Moment hierarchy for a compass-type model on the bilayer square lattice, K = (−1, −1)

Spins 1/2 with Pauli matrices σ = (X, Y, Z) sit on the infinite bilayer square lattice. Its 2D cell has two sites (A1, A2), and A1(1,0) is A1 shifted by (1,0) cells. Each cell's five bonds form two symmetry classes:
class 1, K₁ = −1: x-bonds A1–A1(1,0), A1–A1(0,1), A2–A2(1,0), A2–A2(0,1) (in a layer, making separate nets)
class 2, K₂ = −1: y-bond A1–A2 (rungs, making dimers)
H = Σ K σᵞᵢσᵞⱼ counts each bond once. Here γ is the bond's own axis. Bound the ground-state energy per site, e.

Bounds and proved ranges are rounded outwards (lower ends down, upper ends up), and a tiny safety margin can shift even round values. Gaps and percentages come from the printed numbers.

Let k₁, k₂ be the means of ⟨σᵞσᵞ⟩ over each class. Then e = −2k₁ − 0.5 k₂. Squares give a first bound. Products are symmetrized, so that anticommuting strings cancel, and a string outside H is bounded by ±1.
Call A1 site 0 and A1(1,0), A1(−1,0), A1(0,1), A1(0,−1), A2 sites 1 to 5, with T₁ = X₀X₁+X₀X₂+X₀X₃+X₀X₄ and T₂ = Y₀Y₅. For V = −4.1 + T₁ + T₂,
  0 ≤ V² = 16.81 − 8.2 T₁ − 8.2 T₂ + T₁² + 2T₁T₂ + T₂².
On average T₁ = 4k₁, T₂ = k₂, T₁² ≤ 16, T₁T₂ = 0 and T₂² = 1, so −32.8 k₁ − 8.2 k₂ ≥ −33.81.
Multiplying by 5/82 gives e ≥ −2.0616.

Any state bounds e from above. These repeat a unit along the given cell vectors, perhaps with commuting or disjoint gates on top, so that interval arithmetic can evaluate them on the infinite lattice.
optimized unit | repeated by | e ≤
two unentangled spins | (1,0) (0,1) | −2 + 10⁻⁶
two spins with 5 commuting gates exp(−iθSᶻSᶻ), one a bond, in local axes | (1,0) (0,1) | −2.0312
one 16-site cluster | (2,−2) (1,3) | −2.0312
one 16-site cluster joined by four 4-site gates | (2,2) (2,−2) | −2.0312

The matrix ⟨P†Q⟩ over any list of operators is positive semidefinite in every state. A ground state averaged over symmetries keeps its energy, so entries can be equated under translations and 16 point operations, and many vanish or coincide by spin symmetries and time reversal. Optimizing over the remaining entries, or moments, is a semidefinite program, whose dual certificate is verified in interval arithmetic. The list is centred on A1, with 1 included, and reach is the sum of an operator's sites' distances from the centre, in bonds. For example, with A1, A1(1,0), A2, A1(−1,0) as sites 0 to 3, the matrix's real part includes
P \ Q | X₀ | X₁ | X₃ | iZ₀Y₂
X₀ | 1 | k₁ | k₁ | k₂
X₁ | k₁ | 1 | ⟨X₁X₃⟩ | 0
X₃ | k₁ | ⟨X₁X₃⟩ | 1 | 0
iZ₀Y₂ | k₂ | 0 | 0 | 1

rung | operators added (how many) | moments | e ≥ | relative gap to −2.0312 | uncertified k₁, k₂ | seconds
1 | X, Y, Z to reach 1 (18); H's own bond strings to reach 1 (5) | 4 | −2.0616 | 1.5% | 0.97, 0.24 | <0.1
2 | X, Y, Z to reach 8 (774); H's own bond strings to reach 9 (205) | 289 | −2.0616 | 1.5% | 0.97, 0.24 | 2
3 | other Pauli strings on bonds to reach 13 (3400) | 482 | −2.0341 | 0.14% | 0.98, 0.14 | 3
4 | products of spins two steps apart to reach 4 (828) | 870 | −2.0325 | 0.064% | 0.98, 0.13 | 6
5 | three-spin products to reach 3 (810) | 1215 | −2.0314 | 0.0098% | 0.98, 0.13 | 9
6 | H's own bond strings to reach 11 (305); other Pauli strings on bonds to reach 15 (4520); products of spins two steps apart to reach 6 (1908); three-spin products to reach 7 (4212) | 2580 | −2.0314 | 0.0098% | 0.98, 0.13 | 33
Three-spin products live on connected triples.

Starting from rung 5's −2.0314, each group of operators is either dropped or extended by one shell, and the extensions' gains were used to choose rung 6:
operators | e ≥ if dropped | next reach (how many) | moments | e ≥ if extended
X, Y, Z | −2.0314 | not run | – | –
H's own bond strings | −2.0314 | 11 (305) | 1386 | −2.0314
other Pauli strings on bonds | −2.0314 | 15 (4520) | 1293 | −2.0314
products of spins two steps apart | −2.0314 | 6 (1908) | 1451 | −2.0314
three-spin products | −2.0325 | 4 (1026) | 1325 | −2.0314

Rung 5 raises the −2.0616 worked out above to −2.0314, with a separate certificate that isn't printed. So −2.0314 ≤ e ≤ −2.0312. Diagonalizing 16 sites with periods (2,2) (2,−2) gives an uncertified −2.0313. Minimizing and maximizing a mean under rung 5 and e ≤ −2.0312 bounds it too.
symmetry-averaged mean | rung 6, uncertified | best trial state | proved range
k₁ | 0.984 | 0.984 | 0.982 to 0.987
k₂ | 0.126 | 0.125 | 0.117 to 0.135

At other values of K₂, rung 5 and a state with commuting gates, its repeating unit and angles chosen afresh for each row, give these bounds, beside the rung's uncertified means:
K₂ | e ≥ | e ≤ | relative gap | k₁ | k₂
−1.75 | −2.0966 | −2.0957 | 0.043% | 0.95 | 0.22
−1.5 | −2.0708 | −2.0703 | 0.024% | 0.96 | 0.19
−1.25 | −2.0491 | −2.0488 | 0.015% | 0.98 | 0.16
−0.75 | −2.0177 | −2.0175 | 0.0099% | 0.99 | 0.09
−0.5 | −2.0079 | −2.0078 | 0.0050% | 1.00 | 0.06
0 | −2.0001 | −1.9999 | 0.010% | 1.00 | 0.00